A wire network of nine cells at flux 2/5 per square

· · · 1 ·
2 3 4 5 6
7 7 4 8 6
9 7 7 · ·

Equal digits mark the unit squares of one cell, and thin wires follow the cells' outlines. With f = 2/5 flux quanta per square, bound the lowest eigenvalue λ of (−i d/ds − a)², where a is the vector potential along a wire and junctions are Kirchhoff. In a superconductor, λ sets the Little–Parks shift of Tc.

Bounds are rounded outwards (lower ones down, upper ones up). Percentages come from the printed bounds.

From the picture's lower left corner, the junctions are at A(1, 3), B(2, 3), C(3, 3), D(4, 3), E(0, 2), F(1, 2), G(2, 2), H(3, 2), I(4, 2), J(0, 1), K(3, 1), L(4, 1), M(1, 0). A ring of length P whose flux is δ from an integer costs at least (2πδ/P)². Share out each wire's kinetic energy among rings:

cells enclosed | wires | P | flux | level | share | share×level ≥
1 | CD CD′ | 4 | 2/5 | π²/25 | 1/4 | 0.0986
2 | AE AF EF | 4 | 2/5 | π²/25 | 1/4 | 0.0986
3 | AB AF BG FG | 4 | 2/5 | π²/25 | 1/4 | 0.0986
5 | CD CH DI HI | 4 | 2/5 | π²/25 | 1/4 | 0.0986
6 | DI DL IL | 6 | 4/5 | π²/225 | 1/4 | 0.0109
7 | EF EJ FG GK JM KM | 10 | 8/5 | 4π²/625 | 1/2 | 0.0315
8 | HI HK IL KL | 4 | 2/5 | π²/25 | 1/4 | 0.0986
9 | JM JM′ | 4 | 2/5 | π²/25 | 1/4 | 0.0986
4, 7 | BC BG CH EF EJ FG HK JM KM | 12 | 12/5 | π²/225 | 1/4 | 0.0109
1, 5, 6 | CD′ CH DL HI IL | 10 | 8/5 | 4π²/625 | 1/4 | 0.0157
4, 5, 6, 8 | BC BG CD DL GK KL | 10 | 12/5 | 4π²/625 | 1/2 | 0.0315
2, 3, 4, 7, 9 | AB AE BC CH EJ HK JM′ KM | 12 | 18/5 | π²/225 | 1/4 | 0.0109

No wire's shares may exceed 1 in all, and each wire collects share×level from every ring through it. The phase θ is for later.

wire | cells beside it | ℓ | θ = 2πf∫x dy | share used | cost per probability
AB | 3 | 1 | 0 | 1/2 | 0.0986 + 0.0109 = 0.1095
AE | 2 | 2 | 0 | 1/2 | 0.0986 + 0.0109 = 0.1095
AF | 2, 3 | 1 | −4π/5 | 1/2 | 0.0986 + 0.0986 = 0.1972
BC | 4 | 1 | 0 | 1 | 0.0109 + 0.0315 + 0.0109 = 0.0533
BG | 3, 4 | 1 | −8π/5 | 1 | 0.0986 + 0.0109 + 0.0315 = 0.1410
CD | 1, 5 | 1 | 0 | 1 | 0.0986 + 0.0986 + 0.0315 = 0.2287
CD′ | 1 | 3 | −4π/5 | 1/2 | 0.0986 + 0.0157 = 0.1143
CH | 4, 5 | 1 | −12π/5 | 1 | 0.0986 + 0.0109 + 0.0157 + 0.0109 = 0.1361
DI | 5, 6 | 1 | −16π/5 | 1/2 | 0.0986 + 0.0109 = 0.1095
DL | 6 | 4 | −8π | 1 | 0.0109 + 0.0157 + 0.0315 = 0.0581
EF | 2, 7 | 1 | 0 | 1 | 0.0986 + 0.0315 + 0.0109 = 0.1410
EJ | 7 | 1 | 0 | 1 | 0.0315 + 0.0109 + 0.0109 = 0.0533
FG | 3, 7 | 1 | 0 | 1 | 0.0986 + 0.0315 + 0.0109 = 0.1410
GK | 4, 7 | 2 | −8π/5 | 1 | 0.0315 + 0.0315 = 0.0630
HI | 5, 8 | 1 | 0 | 3/4 | 0.0986 + 0.0986 + 0.0157 = 0.2129
HK | 4, 8 | 1 | −12π/5 | 3/4 | 0.0986 + 0.0109 + 0.0109 = 0.1204
IL | 6, 8 | 1 | −16π/5 | 3/4 | 0.0109 + 0.0986 + 0.0157 = 0.1252
JM | 7, 9 | 2 | −4π/5 | 1 | 0.0315 + 0.0986 + 0.0109 = 0.1410
JM′ | 9 | 2 | 0 | 1/2 | 0.0986 + 0.0109 = 0.1095
KL | 8 | 1 | 0 | 3/4 | 0.0986 + 0.0315 = 0.1301
KM | 7 | 3 | −12π/5 | 1 | 0.0315 + 0.0109 + 0.0109 = 0.0533

The cheapest wire bounds the whole, so λ ≥ 0.0533, set by BC, EJ and KM. From above, London's trial state has constant modulus. If its phase winds (0, 0, 0, 1, 1, 1, 2, 0, 0) times around the cells, its loop currents 2πj obey Kirchhoff's equations, with lengths as resistances and winding − flux as the source:

4j₁ − j₅ = −2/5
4j₂ − j₃ − j₇ = −2/5
−j₂ + 4j₃ − j₄ − j₇ = −2/5
−j₃ + 6j₄ − j₅ − 2j₇ − j₈ = 1 − 4/5
−j₁ − j₄ + 4j₅ − j₆ − j₈ = 1 − 2/5
−j₅ + 6j₆ − j₈ = 1 − 4/5
−j₂ − j₃ − 2j₄ + 10j₇ − 2j₉ = 2 − 8/5
−j₄ − j₅ − j₆ + 4j₈ = −2/5
−2j₇ + 4j₉ = −2/5

Thus j ≈ (−0.064451, −0.131424, −0.125705, 0.028598, 0.142195, 0.049547, 0.000008, −0.044915, −0.099996), and Σj×(right side) ≈ 0.28755. Times 4π², over the total length 32, this gives λ ≤ 0.3548. The windings (0, 1, 0, 1, 1, 1, 2, 0, 0) give the next-lowest value, 0.3833.

Solving on each wire gives an exact count. The levels below k² number Σ⌊kℓ/π⌋ plus the negative pivots of the Hermitian matrix with diagonal Σ cot kℓ and off-diagonals −Σexp(iθ)/sin kℓ.

Here every kℓ is below π, so only the pivots count.

k | pivots, A to M | count
0.4774 | 4.57, 4.76, 4.94, 3.21, 4.16, 3.84, 2.55, 4.62, 3.67, 1.95, 2.81, 0.443, 0.00024 | 0
0.4775 | 4.57, 4.76, 4.94, 3.21, 4.16, 3.84, 2.55, 4.62, 3.67, 1.95, 2.80, 0.441, −0.0054 | 1

The count gives 0.227910 ≤ λ ≤ 0.228007. The rings reach 23% of that upper bound, and London's exceeds it by 56%.

The three methods at this and other fields:

flux f | rings' bound, best shares | λ | London's bound | windings
1/20 | 0.0208 | 0.0372 to 0.0373 | 0.0383 | (0, 0, 0, 0, 0, 0, 0, 0, 0)
1/10 | 0.0423 | 0.0780 to 0.0781 | 0.0912 | (0, 0, 0, 0, 0, 0, 1, 0, 0)
1/5 | 0.0438 | 0.129 to 0.130 | 0.199 | (0, 0, 0, 1, 0, 0, 1, 0, 0)
3/10 | 0.0782 | 0.209 to 0.210 | 0.278 | (0, 0, 0, 1, 0, 1, 2, 0, 0)
2/5 | 0.0556 | 0.227910 to 0.228007 | 0.355 | (0, 0, 0, 1, 1, 1, 2, 0, 0)
1/2 | 0.0869 | 0.218 to 0.219 | 0.387 | (0, 0, 1, 1, 1, 1, 2, 0, 0)